Magnetization steps of spins 3/2 on a wheel of 6 with spokes to alternate sites

All 7 sites have spin s = 3/2. H = Σ J Sᵢ·Sⱼ over 9 bonds:
J = 1 on 1–2, 1–6, 1–7, 2–3, 3–4, 3–7, 4–5, 5–6, 5–7
Bound the lowest energy E(S) of each total spin. With M the total Sᶻ, which M are provably the ground state's in H − hM?

Bounds on E(S) are rounded outwards (lower ones down, upper ones up), and the largest ε is rounded up. Gaps, steps and percentages come from the printed numbers.

The polarized state has E(21/2) = 9×2.25 = 20.25. A magnon Σ uᵢS⁻ᵢ lowers this by ε if εuᵢ = Σⱼ J sⱼ(uᵢ − uⱼ). Here Σⱼ J sⱼ is 4.5 on {1,3,5,7} and 3 on {2,4,6}, which leads to ε(ε² − (15/2)ε + 45/4)²(ε² − 12ε + 63/2) = 0. The largest ε is the top root of ε² − 12ε + 63/2, just under 8.1214. With each spin split into 2s spins 1/2, magnons are bosons whose hard cores and SᶻSᶻ repulsion (J > 0) only raise the energy, so E(21/2 − k) ≥ 20.25 − 8.1214k, and ε is the saturation field.

For S = 7/2, split H − 3M into solvable pieces, whose minima add up to a lower bound. S(A) sums the spins on the sites A, and a ⊗ b → c gives the sizes of two spins and of their sum. M′ is a piece's own M:
  0.5 S₁·S(2,6) − M′ is least at 3/2 ⊗ 3 → 3/2: 0.5×(−6) − 1×(3/2) = −4.5; likewise S₃·S(2,4) and S₅·S(4,6)
  0.5 S(1,3)·S(2,7) − M′ is least at 3 ⊗ 3 → 1: 0.5×(−11) − 1×1 = −6.5; likewise S(1,5)·S(6,7) and S(3,5)·S(4,7)
Bonds in several pieces get their full J: 2×0.5 = 1 on 1–2, 1–7 (and bonds equivalent by symmetry). The pieces' fields total 3×1 = 3 on every site. The sum is −3×4.5 − 3×6.5 = −33, so at M = S, E(S) ≥ −33 + 3S.

A moment bound minimizes ⟨H⟩ requiring only ⟨O†O⟩ ≥ 0 for spin polynomials O of a given degree (at degree 3, scalars and vectors on connected sites), and that S² acts as S(S+1) in the moments used. From degree 2 it also uses two facts about a sector's lowest state: ⟨[H, Sᵢ·Sⱼ×Sₖ]⟩ = 0, and ⟨[O, [H, O]]⟩ ≥ 0 for O = Σ c Sᵢ·Sⱼ. At S = 7/2 the sizes are 6 (<0.1 s), 56 (<0.1 s) and 219 (0.1 s) moments. Certified bounds on E(S), with the pieces retuned for each S:
S | multiplets | magnons ≥ | pieces ≥ | degree 1 ≥ | degree 2 ≥ | degree 3 ≥ | trial ≤
19/2 | 6 | 12.128 | 11.942 | 1.781 | 12.044 | 12.128 | 12.129
17/2 | 21 | 4.007 | 4.149 | −5.323 | 4.710 | 4.851 | 4.856
15/2 | 56 | −4.115 | −3.000 | −11.646 | −1.786 | −1.619 | −1.608
13/2 | 119 | −12.236 | −8.950 | −17.201 | −7.476 | −7.306 | −7.291
11/2 | 210 | −20.357 | −14.250 | −21.999 | −12.381 | −12.225 | −12.209
9/2 | 315 | −28.479 | −18.750 | −26.048 | −16.516 | −16.386 | −16.372
7/2 | 400 | −36.600 | −22.500 | −29.353 | −19.890 | −19.792 | −19.780
5/2 | 426 | −44.722 | −24.750 | −31.919 | −22.508 | −22.442 | −22.433
3/2 | 364 | −52.843 | −24.750 | −33.751 | −24.357 | −24.331 | −24.329
1/2 | 210 | −60.964 | −24.750 | −30.027 | −21.787 | −21.715 | −21.632

Relative to the spectrum's width, about 20.25 + 24.329 = 44.579, the worst gaps to the trial energies are 88% for magnons (at S = 1/2), 7.0% for pieces (at S = 1/2), 23% for degree 1 (at S = 19/2), 0.41% for degree 2 (at S = 13/2) and 0.19% for degree 3 (at S = 1/2).

M = S is lowest wherever its trial energy − hS is below the lower bound − hS′ of every other spin S′. That proves these steps below saturation:
  M = 3/2 between h = 0 and −22.442 + 24.329 = 1.887
  M = 5/2 between h = −22.433 + 24.331 = 1.898 and −19.792 + 22.433 = 2.641
  M = 7/2 between h = −19.78 + 22.442 = 2.662 and −16.386 + 19.78 = 3.394
  M = 9/2 between h = −16.372 + 19.792 = 3.42 and −12.225 + 16.372 = 4.147
  M = 11/2 between h = −12.209 + 16.386 = 4.177 and −7.306 + 12.209 = 4.903
  M = 13/2 between h = −7.291 + 12.225 = 4.934 and −1.619 + 7.291 = 5.672
  M = 15/2 between h = −1.608 + 7.306 = 5.698 and 4.851 + 1.608 = 6.459
  M = 17/2 between h = 4.856 + 1.619 = 6.475 and 12.128 − 4.856 = 7.272
  M = 19/2 between h = 12.129 − 4.851 = 7.278 and 20.25 − 12.129 = 8.121
The widest of these, at 1/7 of the full M, spans 23% of the saturation field. With the upper and lower bounds swapped, the same test shows that S = 1/2 is never lowest at any h ≥ 0. The graph is bipartite, so Lieb–Mattis gives S = 3/2 at h = 0 without any numerics.